Magnetization steps of spins 1 on a fan of 5 triangles

All 7 sites have spin s = 1. H = Σ J Sᵢ·Sⱼ over 11 bonds:
J = 1 on 1–2, 1–7, 2–3, 2–7, 3–4, 3–7, 4–5, 4–7, 5–6, 5–7, 6–7
Bound the lowest energy E(S) of each total spin. With M the total Sᶻ, which M are provably the ground state's in H − hM?

Bounds on E(S) are rounded outwards (lower ones down, upper ones up). Gaps, steps and percentages come from the printed numbers.

The polarized state has E(7) = 11×1 = 11. A magnon Σ uᵢS⁻ᵢ lowers this by ε if εuᵢ = Σⱼ J sⱼ(uᵢ − uⱼ). Here Σⱼ J sⱼ is 2 on {1,6}, 3 on {2,3,4,5} and 6 on {7}, which leads to ε(ε − 2)(ε − 3)(ε − 4)(ε − 7)(ε² − 6ε + 6) = 0. The largest ε is 7. With each spin split into 2s spins 1/2, magnons are bosons whose hard cores and SᶻSᶻ repulsion (J > 0) only raise the energy, so E(7 − k) ≥ 11 − 7k, and ε is the saturation field. A mode with this ε has u = 1 on {1…6} and −6 on {7}.

For S = 5, split H − 6M into solvable pieces, whose minima add up to a lower bound. S(A) sums the spins on the sites A, and a ⊗ b → c gives the sizes of two spins and of their sum. M′ is a piece's own M:
  S₁·S₂ − 2M′ is least at 1 ⊗ 1 → 1: −1 − 2×1 = −3; likewise S₅·S₆
  0.5 S₂·S₃ − M′ is least at 1 ⊗ 1 → 1: 0.5×(−1) − 1×1 = −1.5; likewise S₄·S₅
  S₃·S₄ − 2M′ is least at 1 ⊗ 1 → 1: −1 − 2×1 = −3
  0.5 S₇·S(1,2,4,6) − 2M′ is least at 1 ⊗ 4 → 3: 0.5×(−5) − 2×3 = −8.5; likewise S₇·S(1,3,5,6)
  0.25 S(2,3,7)² − M′ is least at spin 1: 0.25×2 − 1×1 = −0.5; likewise S(4,5,7)²
Bonds in several pieces get their full J: 2×0.5 = 1 on 1–7, 2–3, 2–7, 3–7 (and bonds equivalent by symmetry). The pieces' fields total 3×2 = 6 on 1, 6; 2×2 + 2×1 = 6 on 2, 3, 4, 5, 7. Subtract the squares' s(s+1) terms, 3. The sum is −2×3 − 2×1.5 − 3 − 2×8.5 − 2×0.5 − 3 = −33, so at M = S, E(S) ≥ −33 + 6S.

A moment bound minimizes ⟨H⟩ requiring only ⟨O†O⟩ ≥ 0 for spin polynomials O of a given degree (at degree 3, scalars and vectors on connected sites), and that S² acts as S(S+1) in the moments used. From degree 2 it also uses two facts about a sector's lowest state: ⟨[H, Sᵢ·Sⱼ×Sₖ]⟩ = 0, and ⟨[O, [H, O]]⟩ ≥ 0 for O = Σ c Sᵢ·Sⱼ. At S = 5 the sizes are 12 (<0.1 s), 135 (<0.1 s) and 565 (0.8 s) moments. Certified bounds on E(S), with the pieces retuned for each S:
S | multiplets | magnons ≥ | pieces ≥ | degree 1 ≥ | degree 2 ≥ | degree 3 ≥ | trial ≤
6 | 6 | 4.000 | 3.222 | −4.136 | 3.999 | 3.999 | 4.000
5 | 21 | −3.000 | −3.000 | −7.139 | −2.001 | −2.001 | −1.999
4 | 49 | −10.000 | −6.834 | −9.424 | −4.842 | −4.733 | −4.732
3 | 84 | −17.000 | −10.000 | −11.042 | −6.932 | −6.801 | −6.788
2 | 105 | −24.000 | −11.600 | −12.012 | −8.362 | −8.205 | −8.185
1 | 91 | −31.000 | −12.600 | −12.319 | −9.140 | −9.028 | −9.018
0 | 36 | −38.000 | −12.600 | −11.642 | −9.110 | −9.064 | −9.062

Relative to the spectrum's width, about 11 + 9.062 = 20.062, the worst gaps to the trial energies are 144% for magnons (at S = 0), 18% for pieces (at S = 1), 41% for degree 1 (at S = 6), 0.88% for degree 2 (at S = 2) and 0.10% for degree 3 (at S = 2).

M = S is lowest wherever its trial energy − hS is below the lower bound − hS′ of every other spin S′. That proves these steps below saturation:
  M = 0 between h = 0 and −9.028 + 9.062 = 0.034
  M = 1 between h = −9.018 + 9.064 = 0.046 and −8.205 + 9.018 = 0.813
  M = 2 between h = −8.185 + 9.028 = 0.843 and −6.801 + 8.185 = 1.384
  M = 3 between h = −6.788 + 8.205 = 1.417 and −4.733 + 6.788 = 2.055
  M = 4 between h = −4.732 + 6.801 = 2.069 and −2.001 + 4.732 = 2.731
  M = 5 between h = −1.999 + 4.733 = 2.734 and 4 + 1.999 = 5.999
  M = 6 between h = 4 + 2.001 = 6.001 and 11 − 4 = 7
The widest of these, at 5/7 of the full M, spans 47% of the saturation field.